Shooting with a truncated series for a quadratic-plus-quartic potential on the line

(a) A particle on the line has H = −d²/dx² + V with V = x⁴/5 + x²/4 (ħ²/2m = 1). E₀ is its lowest energy. Enclose E₀ with a few terms of a Taylor series.
(b) As in (a), with V = x⁴/5 + 4x².
(c) As in (a), with V = x⁴/5 + 9x².

(a) The ground state has no node, so work among even states. By symmetry all formulas are written for x > 0.

Solve (H − E)Pφ = 0 by a series P = Σcₙxⁿ with c₀ = 1, and cut it off, leaving (H − E)Pφ = Rφ. If P > 0 and R ≥ 0, Barta's inequality gives E₀ ≥ E. If R ≤ 0 up to a first zero of P, then Pφ cut off there is a trial state, and E₀ ≤ E.

With E = 3/5 and φ = e^(−x²/2), n(n − 1)cₙ = (2n − 18/5)cₙ₋₂ − (3/4)cₙ₋₄ + (1/5)cₙ₋₆. So c₂ = (2/5)/2 = 1/5 and c₄ = (22/25 − 3/4)/12 = 13/1200. Stopping there,
  P = 13x⁴/1200 + x²/5 + 1 > 0
  R = 13x⁸/6000 + 51x⁶/1600 + 141x⁴/1000 ≥ 0
so E₀ ≥ 3/5 = 0.6.

With E = 4/5 and φ = e^(−x²/2), n(n − 1)cₙ = (2n − 19/5)cₙ₋₂ − (3/4)cₙ₋₄ + (1/5)cₙ₋₆. So c₂ = (1/5)/2 = 1/10 and c₄ = (21/50 − 3/4)/12 = −11/400. Stopping there,
  P(4) = 1 + 8/5 − 176/25 < 0
  −R = 11x⁸/2000 − 13x⁶/320 + 201x⁴/2000 = (11/2000)x⁴(x² − 4)² + 27x⁶/8000 + x⁴/80 ≥ 0 up to x = 4
so E₀ ≤ 4/5 = 0.8.

So 0.600 ≤ E₀ ≤ 0.800, a gap of 26% of the zero-point energy. Numerically (uncertified) E₀ ≈ 0.7651. On the same scale the lower bound misses it by 22%, and the upper by 4.6%.

(b) With E = 2 and φ = e^(−3x²/4), n(n − 1)cₙ = (3n − 13/2)cₙ₋₂ + (7/4)cₙ₋₄ + (1/5)cₙ₋₆. So c₂ = (−1/2)/2 = −1/4 and c₄ = (−11/8 + 7/4)/12 = 1/32. Stopping there,
  P = x⁴/32 − x²/4 + 1 = (1/32)(x² − 4)² + 1/2 > 0
  R = x⁸/160 + 3x⁶/640 + 39x⁴/320 ≥ 0
so E₀ ≥ 2.

With E = 21/10 and φ = e^(−3x²/4), n(n − 1)cₙ = (3n − 33/5)cₙ₋₂ + (7/4)cₙ₋₄ + (1/5)cₙ₋₆. So c₂ = (−3/5)/2 = −3/10 and c₄ = (−81/50 + 7/4)/12 = 13/1200. Stopping there,
  P(3) = 1 − 27/10 + 351/400 < 0
  −R = −13x⁸/6000 + 197x⁶/4800 + 403x⁴/2000 = x⁶(197/4800 − 13x²/6000) + 403x⁴/2000 ≥ 0 up to x = 3
so E₀ ≤ 21/10 = 2.1.

So 2.000 ≤ E₀ ≤ 2.100, a gap of 4.9% of the zero-point energy. Numerically (uncertified) E₀ ≈ 2.0360. On the same scale the lower bound misses it by 1.8%, and the upper by 3.1%.

(c) With E = 3 and φ = e^(−5x²/4), n(n − 1)cₙ = (5n − 21/2)cₙ₋₂ + (11/4)cₙ₋₄ + (1/5)cₙ₋₆. So c₂ = (−1/2)/2 = −1/4 and c₄ = (−19/8 + 11/4)/12 = 1/32. Stopping there,
  P = x⁴/32 − x²/4 + 1 = (1/32)(x² − 4)² + 1/2 > 0
  R = x⁸/160 + 23x⁶/640 + 39x⁴/320 ≥ 0
so E₀ ≥ 3.

With E = 31/10 and φ = e^(−5x²/4), n(n − 1)cₙ = (5n − 53/5)cₙ₋₂ + (11/4)cₙ₋₄ + (1/5)cₙ₋₆. So c₂ = (−3/5)/2 = −3/10 and c₄ = (−141/50 + 11/4)/12 = −7/1200. Stopping there,
  P(2) = 1 − 6/5 − 7/75 < 0
  −R = 7x⁸/6000 + 73x⁶/960 + 4429x⁴/6000 ≥ 0 up to x = 2
so E₀ ≤ 31/10 = 3.1.

So 3.000 ≤ E₀ ≤ 3.100, a gap of 3.3% of the zero-point energy. Numerically (uncertified) E₀ ≈ 3.0165. On the same scale the lower bound misses it by 0.55%, and the upper by 2.8%.